Frustrated O(3) quantum rotors on the kagome lattice

Each site of the infinite kagome lattice (corner-sharing triangles) has a unit vector n with 3 components, whose squared angular momentum L² has levels l(l + 1). A site has 4 neighbours.
H = ½ Σ L_i² + Σ_⟨ij⟩ n_i·n_j.
Bound the ground-state energy per site, e.

Bounds are rounded outwards (lower ones down, upper ones up). Gaps come from the printed bounds.

Write the coupling as −2n·γn, where the matrix γ has −1/4 on bonds. Since (Σ n)² ≥ 0 on each triangle, −1 ≤ γ ≤ 1/2, and dropping L² gives e ≥ −1. Next give each bond the share |γ_ij| of its ends' kinetic energy. Its ground state is rotation invariant, and there it is |γ_ij| times the pendulum L² − 4 cos θ, with cos θ = −n_i·n_j, which is tridiagonal on the zonal harmonics C_l, since cos θ C_l = ((l + 1)C_(l+1) + l C_(l−1))/(2l + 1). Its off-diagonal entries are negative, so putting any positive numbers in place of the C_l bounds it by the least ratio of a row's value to its C_l. Successive ratios C_l/C_(l−1) = 0.427, 0.218, 0.151, 1, 1, … give at least −1.709. The shares add up to ½ per site, so e ≥ −0.855.

Completing a square gives L_i² ≥ div F_i − F_i² for any tangent field F_i. For a matrix B = b(γ), let F_i be the part of (Bn)_i tangent to the sphere, and s = n_i·(Bn)_i. Then L_i² ≥ 2(B_ii − s) + s² − (Bn)_i², and s² − 2s ≥ −1. What is left of H is a quadratic form in unit vectors, which its extreme eigenvalue bounds, so
e ≥ tr b − 1/2 − ½ max(b² + 4γ),
with the trace taken per site and the maximum over −1 ≤ γ ≤ 1/2. Closed walks give tr γ² = 4/4² = 1/4, tr γ³ = −4/4³ = −1/16, tr γ⁴ = 28/4⁴, tr γ⁵ = −60/4⁵ and tr γ⁶ = 264/4⁶, while tr γ = 0.
b = 1.38 − 1.19γ has tr b = 1.38 and b² + 4γ = 1.9044 + 0.7156γ + 1.4161γ² ≤ 2.617, so e ≥ −0.429.
b = 1.51 − 1.44γ − 0.49γ² has tr b = 1.3875 and b² + 4γ = 2.2801 − 0.3488γ + 0.5938γ² + 1.4112γ³ + 0.2401γ⁴ ≤ 2.446, so e ≥ −0.336.
b = 1.53 − 1.39γ − 0.72γ² − 0.32γ³ has tr b = 1.37 and b² + 4γ = 2.3409 − 0.2534γ − 0.2711γ² + 1.0224γ³ + 1.408γ⁴ + 0.4608γ⁵ + 0.1024γ⁶ ≤ 2.379, so e ≥ −0.320.
The spherical model's b = √(2.338 − 4γ) has tr b ≥ 1.3620 by Gauss quadrature, so e ≥ −0.307.

From above, independent rotors with |ψ|² = exp(κ cos θ), about axes that sum to zero on each triangle, have ⟨cos θ⟩ = m(κ) = coth κ − 1/κ and energy ¼κm − m². At κ = 1.5, m = 0.4381 and e ≤ −0.027. Let |ψ|² be the distribution of the directions of Gaussian vectors, each component with covariance R = (2 + 0.79 − 4γ)^(−1/2). Their correlation ρ ≤ −0.18279 across bonds gives ⟨n_i·n_j⟩ = (8/(3π))ρ ₂F₁(½, ½; 5/2; ρ²) ≤ −0.15568. The kinetic energy is ⅛ of the Fisher information under rotations, which forgetting the lengths can't raise. So it is at most ¾(R_ii (R⁻¹)_ii − 1) ≤ 0.13123, and e ≤ 0.13123 − 2 × 0.15568 ≤ −0.180.

The table collects the lower bounds, by the degree of b. Gaps to −0.180 are relative to the best trial state's |e|, 0.180.
method | e ≥ | gap | seconds
single bonds | −0.855 | 375% | –
degree 1 | −0.429 | 138% | 0.007
degree 2 | −0.336 | 87% | 0.009
degree 3 | −0.320 | 78% | 0.01
degree 5 | −0.309 | 72% | 0.03
degree 8 | −0.308 | 71% | 0.07
square root | −0.307 | 71% | 0.09
So −0.307 ≤ e ≤ −0.180. Second-order perturbation theory gives −(2 × 1)/6 ≈ −0.333, below the proved floor.

With the coupling scaled, and the better lower bound's gap relative to the size of the upper bound:
factor | e ≥ (bonds) | e ≥ (square root) | e ≤ | state | gap
1/8 | −0.0206 | −0.0074 | −0.0036 | Gaussian | 106%
1/4 | −0.0790 | −0.0275 | −0.0139 | Gaussian | 98%
1/2 | −0.279 | −0.097 | −0.051 | Gaussian | 90%
2 | −2.27 | −0.88 | −0.56 | Gaussian | 57%
4 | −5.44 | −2.25 | −1.58 | Gaussian | 42%
16 | −26.62 | −12.08 | −10.72 | product | 13%